How much frustration a ferromagnet on a modulated checkerboard lattice survives, J = (−0.25, −1, J₃, −0.5)

Spins 1/2 sit on an infinite checkerboard lattice with a periodic pattern of couplings. Its 2D cell has two sites (A1, A2), and A1(0,1) is A1 shifted by (0,1) cells. Each cell's six bonds form four symmetry classes:
class 1, J₁ = −0.25: A1–A2 (making dimers)
class 2, J₂ = −1: A1–A1(0,1), A2–A2(1,0) (making chains)
class 3, J₃ > 0: A1–A2(−1,0), A1–A2(0,−1) (making chains)
class 4, J₄ = −0.5: A1–A2(−1,−1) (making dimers)
H = Σ J Sᵢ·Sⱼ counts each bond once, with ħ = 1. Bound J₃*, the largest J₃ at which the fully polarized state is a ground state.

Bounds, including the single magnon's threshold, are rounded outwards (lower ones down, upper ones up), and a tiny safety margin can shift even round values. Gaps and percentages come from the printed bounds, but the figure after “at least” is the exact difference, rounded down.

Let p₁, p₂, p₃, p₄ average the singlet projector Π = 1/4 − S·S by class. A cell's energy exceeds the polarized state's by 0.25 p₁ + 2p₂ − 2J₃p₃ + 0.5 p₄. Three spins obey aΠ₁₂ + bΠ₂₃ ≥ Π₁₃/(1/a + 1/b) for a, b > 0, like conductances in series. The path A1–A1(0,1)–A2(−1,0) spans a class-3 bond. Sharing each ferromagnetic coupling among that path's symmetry copies gives 1 to its one class-2 bond and 1/4 to its one class-4 bond. So J₃* ≥ 1/(1 + 4) = 1/5.

To test magnons of long wavelength, tilt the spins by small angles proportional to u = 0, 11 on A1, A2, growing by 1 and 1 per cell along the axes. A bond's Π is then proportional to (Δu)², and by class Σ(Δu)² is 121, 2 × 1² = 2, 2 × 10² = 200 and 81. So J₃* ≤ (0.25 × 121 + 2 + 0.5 × 81)/200 = 291/800 = 0.36375.

Each of these optimized states lies below the polarized one for J₃ over its entry, by interval arithmetic.
state | J₃* ≤
two unentangled spins, repeated by (1,0) (0,1), with p₃ = 0.50 | 0.376
one 16-site cluster, repeated by (3,−2) (1,2), with p₃ = 0.58 | 0.335
one 16-site cluster joined by three 4-site gates, repeated by (3,−2) (1,2), with p₃ = 0.60 | 0.331
A search for compact bound states of three or four magnons found none that beats one magnon. With two magnons, the best state found gains less than 0.001 on one magnon.

Spread the coefficients of 0.25 p₁ + 2p₂ − 2J₃p₃ + 0.5 p₄ over a cluster to make an operator W, perhaps with added terms whose weights cancel over equivalent places. If W ≥ 0, then summing its symmetry copies shows that no state lies below the polarized one, so J₃* ≥ J₃. Here are six of 50 clusters tried with tuned weights, each the best trade-off of bound and simplicity in its size range, except III, picked as a weaker contrast:
I, a tetrahedron with two of its twelve neighbours: A1, A2, A1(0,1), A2(−1,0), A1(0,2), A2(−2,0)
II, A1 with its six neighbours and one further site: A1, A2(−1,−1), A2(0,−1), A1(0,−1), A2(−1,0), A2, A1(0,1), A1(1,0)
III, a tetrahedron with four of its twelve neighbours: A1, A2, A1(0,1), A2(−1,0), A1(1,0), A2(0,−1), A1(1,1), A2(−1,−1)
IV, a class-2 bond with its eight neighbours and one further site: A1, A1(0,1), A2(−1,0), A2, A2(−1,−1), A2(0,−1), A1(0,−1), A2(−1,1), A2(0,1), A1(0,2), A1(−1,0)
V, A1 with its six neighbours and six further sites: A1, A2(−1,−1), A2(0,−1), A1(0,−1), A2(−1,0), A2, A1(0,1), A1(−1,0), A1(−1,−1), A2(−2,−1), A1(−1,1), A2(−2,0), A1(1,0)
VI, A1 with its six neighbours and seven further sites: A1, A2(−1,−1), A2(0,−1), A1(0,−1), A2(−1,0), A2, A1(0,1), A1(−1,0), A1(−1,−1), A2(−2,−1), A1(−1,1), A2(−2,0), A1(1,0), A1(1,−1)
The table has the best J₃ at which a search by Newton's method certified each, to 0.001, with the number of free weights in brackets.
cluster | sites | equal weights | tuned weights | added pair terms | added four-site terms | gap relative to 0.331 | seconds
I | 6 | 0.253 | 0.278 (1) | none free | none free | 16% | 0.2
II | 8 | 0.131 | 0.299 (10) | 0.300 (16) | 0.302 (49) | 8.8% | 1
III | 8 | 0.199 | 0.274 (4) | 0.275 (6) | 0.275 (9) | 17% | 0.9
IV | 11 | 0.114 | 0.304 (16) | 0.305 (33) | not run | 7.9% | 13
V | 13 | 0.160 | 0.306 (22) | 0.308 (56) | not run | 6.9% | 53
VI | 14 | 0.152 | 0.306 (24) | 0.309 (67)* | not run | 6.6% | 84
A * after a bound marks a search that stopped early.

At J₃ = 0.29, number the sites of II from 1 to 8 and share out these weights evenly:
Π, class 1, total 0.25: 0.18 over 1–6; 0.07 over 3–4
Π, class 2, total 2: 0.47 over 1–4; 0.93 over 1–7; 0.5 over 2–3; 0.1 over 5–6
Π, class 3, total −0.58: −0.2 over 1–3; −0.19 over 1–5; −0.1 over 2–4; −0.1 over 6–7; 0.01 over 6–8
Π, class 4, total 0.5: 0.31 over 1–2; 0.01 over 3–8; 0.18 over 5–7
Interval Cholesky factorization proves W ≥ 0.0033 outside the polarized multiplet, where it vanishes, so J₃* ≥ 0.29. The table's 0.299 comes from a separate certificate at that J₃, with the weights tuned to seven decimals.

The best lower bound is the table's entry for VI with added pair terms, whose certificate isn't printed. So 0.309 ≤ J₃* ≤ 0.331. Cluster VI closes 83% of the distance from 0.2 to 0.331. The softest single magnon found would put the threshold at 0.364, which the state of one 16-site cluster joined by three 4-site gates proves too high by at least 0.032.